Order of two Bloch levels at Γ in a simple cubic lattice with space group P23

A particle in the infinite continuum has H = −∇² + V, with

V = 0.3 C₁ − C₂ − 0.2 C₃
C₁ = cos(x + y) + cos(x − y) + cyclic
C₂ = sin x sin y sin z
C₃ = cos(2x + y) + cos(2x − y) + cyclic

Lengths are in units of a/2π and energies of (2πħ/a)²/2m, for a cube of side a. Reciprocal vectors G = (h, j, l) have integer entries, and |G|² = h² + j² + l².

At Bloch vector k = (0, 0, 0), sector A is odd under (x, y, z) → (−x, y, −z) and (−x, −y, z). Sector B is even under (−x, −y, z) and (−y, z, −x). Bound their lowest levels, E_A and E_B, and Δ = E_B − E_A. “+ cyclic” adds the two images, under x → y → z → x, of all the terms before it in its sum.

Bounds are rounded outwards (lower ones down, upper ones up), and each term in a sum's upper bound is rounded up. Percentages and bounds on Δ come from the printed numbers.

Term by term V ≥ −(0.3×6 + 1×1 + 0.2×6) = −4, and subdividing the cell proves V ≥ v = −1.46.

Sector A has symmetrized waves of kinetic energy 1, 2, 2, …, of which ten are needed.

function | kinetic energy t | mean square
f₁ = sin x | 1 | 1/2
f₂ = sin x cos y | 2 | 1/4
f₃ = sin y sin z | 2 | 1/4
f₄ = sin x cos y cos z | 3 | 1/8
f₅ = sin 2x cos y | 5 | 1/4
f₆ = sin 2x cos z | 5 | 1/4
f₇ = cos 2x sin y sin z | 6 | 1/8
f₈ = sin x cos 2y cos z | 6 | 1/8
f₉ = sin 2x cos 2z | 8 | 1/4
f₁₀ = sin 3x cos y | 10 | 1/4

C₁f₁ = 2 f₄ + f₅ + f₆
C₂f₁ = (1/2) f₃ − (1/2) f₇
C₃f₁ = −f₂ + 2 f₈ + f₉ + f₁₀
Vf₁ = 0.2 f₂ − 0.5 f₃ + 0.6 f₄ + 0.3 f₅ + 0.3 f₆ + 0.5 f₇ − 0.4 f₈ − 0.2 f₉ − 0.2 f₁₀

So f₁ has energy θ = 1, and squared couplings (after normalization) w₂ = 0.2²/2 = 0.02, w₃ = 0.5²/2 = 0.125, w₄ = 0.6²/4 = 0.09, w₅ = 0.3²/2 = 0.045, w₆ = 0.3²/2 = 0.045, w₇ = 0.5²/4 = 0.0625, w₈ = 0.4²/4 = 0.04, w₉ = 0.2²/2 = 0.02 and w₁₀ = 0.2²/2 = 0.02. W = V − v is nonnegative with mean 1.46 in f₁, so Cauchy–Schwarz gives W ≥ |Wf₁⟩⟨Wf₁|/⟨f₁, Wf₁⟩ (Aronszajn). This rank-one term lifts the lowest level of −∇² + v from −0.46 to at least E, for any E between that and the next level, 0.54, at which Σ w/(t + v − E) ≤ 1.46²/(E + 0.46) − 1.46. At E = 0.38 the left side is 0.145/0.16 + 0.09/1.16 + 0.09/3.16 + 0.1025/4.16 + 0.02/6.16 + 0.02/8.16 ≤ 0.907 + 0.078 + 0.029 + 0.025 + 0.004 + 0.003 = 1.046 and the right is at least 1.077, so E_A ≥ 0.38. V averages 0 in f₃, so f₁ + u f₃ has energy (1 − 0.5 u + u²)/(1 + 0.5 u²), and u = 0.45 gives E_A ≤ 0.89.

Sector B starts at t = 0, 1, 2, …, of which four are needed.

function | t | mean square
g₁ = 1 | 0 | 1
g₂ = cos(x + y) + cos(x − y) + cyclic | 2 | 3
g₃ = sin x sin y sin z | 3 | 1/8
g₄ = cos(2x + y) + cos(2x − y) + cyclic | 5 | 3

C₁g₁ = g₂
C₂g₁ = g₃
C₃g₁ = g₄
Vg₁ = 0.3 g₂ − g₃ − 0.2 g₄

Here θ = 0, and w₂ = 0.3²×3 = 0.27, w₃ = 1²/8 = 0.125 and w₄ = 0.2²×3 = 0.12. Now W has mean 1.46, and E = −0.47 lies between −1.46 and −0.46. The sum is 0.27/1.01 + 0.125/2.01 + 0.12/4.01 ≤ 0.268 + 0.063 + 0.030 = 0.361, against 1.46²/0.99 − 1.46 ≥ 0.693, so E_B ≥ −0.47. V averages 0.6 in g₂, so g₁ + u g₂ has energy (1.8 u + 7.8 u²)/(1 + 3 u²), and u = −0.11 gives E_B ≤ −0.09.

So far −1.36 ≤ Δ ≤ −0.47, which already puts B lower. Now let P project on a sector's n functions of least kinetic energy, listed above or not. Ritz's upper bound ignores the rest. Schur's lower bound keeps the couplings to them, but lowers V to −1.46 among them. Aronszajn's lowers W = V + 1.46 ≥ 0 to WP(PWP)⁻¹PW, and also bounds the second level, which Temple's inequality needs.

sector | n | Ritz (upper) | Schur | Aronszajn | Temple | (upper − best lower)/splitting | time
A | 1 | 1.00 | 0.29 | 0.38 | no bound | 65% | 4 ms
A | 4 | 0.88 | 0.68 | 0.71 | 0.30 | 18% | 4 ms
A | 13 | 0.813 | 0.772 | 0.774 | 0.594 | 4.1% | 7 ms
A | 29 | 0.7856 | 0.7823 | 0.7824 | 0.7536 | 0.34% | 9 ms
A | 74 | 0.782822 | 0.782798 | 0.782799 | 0.782341 | 0.0024% | 25 ms
A | 170 | 0.78280055 | 0.78280050 | 0.78280050 | 0.78279905 | 5.3×10⁻⁶% | 93 ms
B | 1 | 0.00 | −0.47 | −0.47 | no bound | 49% | 4 ms
B | 3 | −0.100 | −0.207 | −0.199 | −0.318 | 10% | 4 ms
B | 8 | −0.1641 | −0.1679 | −0.1676 | −0.1789 | 0.37% | 5 ms
B | 18 | −0.16666 | −0.16692 | −0.16691 | −0.16859 | 0.026% | 5 ms
B | 42 | −0.16688999 | −0.16689051 | −0.16689050 | −0.16689776 | 5.4×10⁻⁵% | 8 ms

Hence −0.94969105 ≤ Δ ≤ −0.94969049, and B is lower. Among all the levels at this k (uncertified), E_A is shared by bands 4 to 6 and E_B is band 1.

First-order perturbation theory gives Δ = −1. Second order gives 1 − 0.145/1 − 0.09/2 − 0.09/4 − 0.1025/5 − 0.02/7 − 0.02/9 ≈ 0.762 for A, which is provably too low, by about 2.2% of |Δ|. For B it gives 0 − 0.27/2 − 0.125/3 − 0.12/5 ≈ −0.201, which is provably too low, by about 3.6% of |Δ|.

Against E_A ≈ 0.78280, at n = 13 the Ritz value, 0.81241, is 0.02961 too high and the Schur bound, 0.77281, is 0.00999 too low. The omitted part of the state has mean kinetic energy 6.5 and mean potential −0.1 (uncertified), where the bound assumes −1.46. Giving every omitted function the least of their kinetic energies, 6, makes the Schur bound 0.76628, which multiplies its error by 1.7. Using the floor −4 instead makes the Schur bound 0.70689, which multiplies its error by 7.6.